A strict-correlation bound on the ground state of three electrons hopping on 8 sites of a Lieb lattice

A finite lattice model has three spin-½ electrons, at most two per site. The sites are A (2,0), B (3,0), C (2,1), D (0,2), E (1,2), F (2,2), G (3,2), H (2,3):

      A B
      C
  D E F G
      H

The gate-screened pair energy 120(1/r − 1/√(r² + 36)) is rounded to w = 100, 65, 41, 35, 24, 22, 20, 16 at squared distances r² = 1, 2, 4, 5, 8, 9, 10, 13. A pair on one site has w = 300. A trap 5r² around C gives the rounded site energies v = A 5, B 10, C 0, D 25, E 10, F 5, G 10, H 20. With n_i counting the particles on site i, the Hamiltonian is Ĥ = T + Σ v_i n_i + W, where W is the total repulsion and T hops with amplitude −t = −50 along the bonds AB, AC, CF, DE, EF, FG, FH. E₀ is its lowest eigenvalue.

Bounds are rounded outwards (lower ones down, upper ones up). Gaps come from the printed numbers.

The pair energies are
    A   B   C   D   E   F   G   H
A 300 100 100  24  35  41  35  22
B     300  65  16  24  35  41  20
C         300  35  65 100  65  41
D             300 100  41  22  35
E                 300 100  41  65
F                     300 100 100
G                         300  65
H                             300

Upper bounds. Without hopping, the best configuration (list of occupied sites) is ADG, with repulsion 24 + 35 + 22 = 81 and site energy 40, so E₀ ≤ 121. A trial vector from diagonalizing 224 states of least |S_z| gives E₀ ≤ −68.09, with ⟨n⟩ = A 0.50, B 0.42, C 0.18, D 0.47, E 0.43, F 0.52, G 0.26, H 0.22. Gaps are relative to the 189.09 that hopping gains.

Lower bounds. For any potential u, Ĥ = (T + Σ (v_i + u_i) n_i) + (W − Σ u_i n_i). The first part describes free fermions, and is at least the sum of its lowest filled levels, which are rounded down here. The second is classical, and is at least its minimum over the 112 configurations.
1. Take u = 0. The filled levels sum to −2·100.92 − 58.29 = −260.13. The classical minimum is 71, at BDH. So E₀ ≥ −189.13 (gap 64%).
2. Take u = −v, which leaves bare hopping. The filled levels sum to −2·107.84 − 65.70 = −281.38. The classical minimum is 81 + 40 = 121, at ADG. So E₀ ≥ −160.38 (gap 49%).
3. Take the mean field of the trial occupations, Σ_{j≠i} w_ij ⟨n_j⟩ + 150⟨n_i⟩, rounded and shifted: u = (24, 3, 54, 0, 55, 68, 7, 0). The filled levels sum to −2·58.15 − 35.70 = −152.00. The classical minimum is 106 − 92 = 14, at ADF. So E₀ ≥ −138.00 (gap 37%).
4. Maximize over u, which is Kohn–Sham theory with the strictly correlated functional, and round: u = (46, 32, 94, 0, 67, 99, 37, 39). The filled levels sum to −2·30.69 − 12.49 = −73.87. The classical minimum is 106 − 145 = −39, at ADF (tied with AEG, BCE, BCH, BDF and BEF). So E₀ ≥ −112.87 (gap 24%).

Before u is rounded, mixtures of the free ground states and of the classical minima share one density, A 0.60, B 0.40, C 0.28, D 0.43, E 0.41, F 0.51, G 0.22, H 0.16 (uncertified; rounding makes them total 3.01). The determinant of the filled levels is itself a trial state, with energy at most −21.5. The gap of 44.78 has two sources: the trial vector lies 18.26 above step 4's sum of levels and 26.52 above its classical minimum. Eight of the vector's likeliest configurations are
configuration | repulsion W | Σu | W − Σu above its minimum | probability
ADF | 24 + 41 + 41 = 106 | 145 | 0 | 0.111
BDF | 16 + 35 + 41 = 92 | 131 | 0 | 0.090
AEF | 35 + 41 + 100 = 176 | 212 | 3 | 0.081
BEF | 24 + 35 + 100 = 159 | 198 | 0 | 0.070
AEG | 35 + 35 + 41 = 111 | 150 | 0 | 0.054
ADG | 24 + 35 + 22 = 81 | 83 | 37 | 0.052
ADH | 24 + 22 + 35 = 81 | 85 | 35 | 0.041
BEG | 24 + 41 + 41 = 106 | 136 | 9 | 0.039

Changing the hopping, with u optimized anew and each gap relative to that hopping's gain:
t | E₀ ≥, with u = 0 | E₀ ≥, best u | E₀ ≤ | gap
2 | 72.0 | 118.74 | 119.39 | 40%
5 | 58.9 | 109.59 | 113.46 | 51%
20 | −21.6 | 39.59 | 63.70 | 42%
50 | −189.2 | −112.87 | −68.09 | 24%
200 | −1032.5 | −936.43 | −870.72 | 6.6%